Ground state of 27 particles with the Riesz repulsion 1/r² in a 2D harmonic trap

27 identical classical particles move in 2 dimensions, each with the energy U = ρ²/2 at distance ρ from the centre. Each of the 351 pairs adds v = 1/r², with r the straight-line distance. Enclose the lowest energy E₀ over all configurations.

Bounds are rounded outwards (lower ones down, upper ones up). Gaps come from the printed bounds.

The tangent in r² at r = 2.72 gives v ≥ 0.27032 − 0.01827r² (rounded outwards). As Σ_pairs r² ≤ 27 Σρ², each particle is left with U − 0.49329ρ² ≥ 0, and E₀ ≥ 94.8. A regular 27-gon at ρ = 2.79 has the distances 0.648, 1.287, 1.908, 2.504, 3.066, 3.587, 4.059, 4.476, 4.832, 5.124, 5.346, 5.495, 5.571. Unrounded, they give v = 2.38, 0.604, 0.275, 0.159, 0.106, 0.0777, 0.0607, 0.0499, 0.0428, 0.0381, 0.0350, 0.0331, 0.0322, with U = 3.8921, so E₀ ≤ 210.3.

The best of 600 numerical descents (one mirror line), with its particles grouped by ρ, and with distances and energies from the unrounded positions:
particles | ρ | azimuths φ (°) | nearest r | ΣU | Σv within
4 | 0.74 to 0.77 | 26 114 206 297 | 1.06 | 1.1229 | 4.4554
9 | 1.64 to 1.87 | 26 66 105 146 185 226 265 306 345 | 1.1 to 1.17 | 13.7503 | 9.7737
14 | 2.8 to 3.05 | 0 26 51 78 103 129 155 180 206 232 257 283 309 334 | 1.18 to 1.3 | 58.3561 | 13.5463
Pairs between rows add 14.3801 (1 with 2), 7.2312 (1 with 3), 23.8426 (2 with 3). The total, verified and rounded up, gives E₀ ≤ 146.459.

Let K(x, x′) = Σ_m K_m(ρ, ρ′) cos m(φ − φ′). If each K_m is a positive semidefinite form in a few functions of ρ, then Σ_ij K, with i = j included, is a sum of squares. Subtracting it and sharing the one-body terms among the pairs gives E₀ ≥ 351 min [v − 2K(x, x′) + W(x) + W(x′)] with W = [U − K(x, x)]/26. With functions adapted to the trial configuration above, a semidefinite program picks K at sampled positions, and the minimum is then bounded rigorously on small cells, and far out by the growth of U. Its dual, the relaxed optimum, is a pair distribution that no configuration need have. The table gives its (uncertified) particle count and mean ρ in zones cut midway between the rows above. Gaps are relative to 27a|v′(a)| = 38.8, with a = 1.18 the median nearest distance.
functions for m = 0, 1, … | relaxed optimum | lower bound | gap | seconds
4 2 2 1 1 | 3.98 at 0.74, 15.93 at 1.91, 7.09 at 2.79 | 126.1 | 52% | 5.7
5 3 3 2 2 1 1 1 | 5.36 at 0.92, 6.97 at 1.74, 14.67 at 2.66 | 137.48 | 23% | 6.5
6 5 4 4 3 3 2 2 2 1 1 1 | 3.34 at 0.7, 9.51 at 1.64, 14.15 at 2.83 | 144.39 | 5.3% | 7.8
8 7 6 6 5 5 5 4 4 3 3 2 2 2 1 1 1 | 4.24 at 0.78, 9.38 at 1.79, 13.38 at 2.91 | 146.090 | 0.95% | 18
11 9 9 8 8 7 7 6 6 6 5 5 4 4 4 3 3 2 2 2 2 1 1 1 | 3.96 at 0.76, 9.53 at 1.77, 13.51 at 2.9 | 146.207 | 0.65% | 40

A harmonic costs nothing on a thin ring where its own sum vanishes. On the trial's largest row, the unrounded angles give Σ_ij cos m(φ − φ′) = 0.0009, 3×10⁻⁵, 6×10⁻⁶, 0.002, 0.02, 4×10⁻⁵, 7×10⁻⁷, 0.0002, 0.05, 0.01, 0.0001, 0.001, 0.15, 195.34 for m = 1 to 14. Of the best kernel's gap of 0.252 (with shares from unrounded values), 14% is the trial's Σ_ij K, led by m = 0 (5%). Passing from sampled positions to whole cells loses 58%, and the rest is pairs above the minimum.

The number n of particles with ρ < 2.3125 is 13 in the trial and 13.49 in the best kernel's relaxed optimum. Once n is fixed, pairs with two, one or no particles there can have separate minima. For n = 13 a new kernel gives 78 × 0.414504 + 182 × 0.416791 + 91 × 0.418305 ≥ 146.253. One more kernel is made for n = 0 to 12 together and one for n = 14 to 27 together (171 s in all), and each n takes the best bound from any kernel, the earlier ones included:
n | E, at least
0 to 10 | 146.542
11 | 146.439
12 | 146.336
13 | 146.253
14 | 146.259
15 | 146.311
16 | 146.363
17 | 146.415
18 to 27 | 146.468
Bounds above 146.459 rule out all but n = 11 to 17 for a ground state. In all, 146.253 ≤ E₀ ≤ 146.459, a gap of 0.53% against the tangent's 133%.